Two electrons in an oblate quantum dot

Two electrons in a trap with frequencies 1, 1 and 1.2 have the relative Hamiltonian H = p² + ¼[x² + y² + 1.44z²] + λ/r on ℝ³, in oscillator units, with λ = 6. E₁ ≤ E₂ ≤ … are its triplet levels that are odd in z, with angular momentum 2 about that axis.

Bounds, including ρ, are rounded outwards (lower ones down, upper ones up). Gaps come from the printed numbers.

At λ = 0, the levels 1.2(i + ½) + (j + 1), with i odd and j = 2, 4, …, begin with 4.8 at (1, 2), 6.8 at (1, 4), 7.2 at (3, 2), 8.8 at (1, 6), 9.2 at (3, 4) and 9.6 at (5, 2). The tangent 6/r ≥ 9/3.22 − 3r²/3.22³ takes 0.3594 off each squared trap frequency, leaving modes 1.0395 and 0.8004. So E₁ ≥ 6.755 from 2.7950 + 1.5 × 1.0395 + 3 × 0.8004 and E₂ ≥ 8.356 from 2.7950 + 1.5 × 1.0395 + 5 × 0.8004.

Trial functions are rᵏ Y(l, m = 2) exp(−0.275r²), with θ the angle from the z axis and |l| ≤ k ≤ D. H sends rᵏ to [l(l + 1) − k(k + 1)]rᵏ⁻² + λrᵏ⁻¹ + (1.1k + 1.65)rᵏ + (−0.0525 + 0.11 cos²θ)rᵏ⁺², and between l = 3, 5 and 7, cos²θ has diagonal 1/3, 17/39, 103/221 and couplings √(4/99) and √(96/1859).

Levels rise with λ, and if Eₙ₊₁ ≥ ρ, a state with mean η < ρ and variance σ² proves Eₙ ≥ η − σ²/(ρ − η). So start from E₆ ≥ 9.6, and raise λ while the Ritz value of E₅ (D = 28) stays under that.
λ | Ritz values just below η | η − σ²/(ρ − η) | from here on
1.2 | 5.24, 7.20, 7.59, 9.17 | 9.5507 − (5.2×10⁻²²)/(9.6 − 9.5507) | E₅ ≥ 9.55
2.3 | 5.64, 7.56, 7.94 | 9.49702 − (2.58×10⁻²²)/(9.55 − 9.49702) | E₄ ≥ 9.497

At λ = 6, take ρ = 9.497. On the lowest three Ritz vectors, each negative eigenvalue μ of H − ρ against (H − ρ)² gives one of Lehmann's lower bounds ρ + 1/μ, from E₃ down. E₁'s gap is relative to its Coulomb shift 2.12.
D | functions | E₃ | E₂ | E₁ | σ² for E₁ | gap | time
6 | 6 | [8.93, 9.13] | [8.57, 8.76] | [6.9159, 6.9171] | 0.0026 | 0.057% | 6 ms
8 | 12 | [9.0936, 9.1002] | [8.6944, 8.7016] | [6.916410, 6.916426] | 3.8×10⁻⁵ | 0.00075% | 9 ms
12 | 30 | [9.0995491, 9.0995506] | [8.7002121, 8.7002138] | [6.916419167, 6.916419169] | 2.5×10⁻⁹ | 9.4×10⁻⁸% | 20 ms
For E₁ alone, ρ = 8.356 would have served too. E₁'s trial state has weights 0.9831, 0.0167, 0.0001 in l = 3, 5, 7, and under 0.0001 in each other l.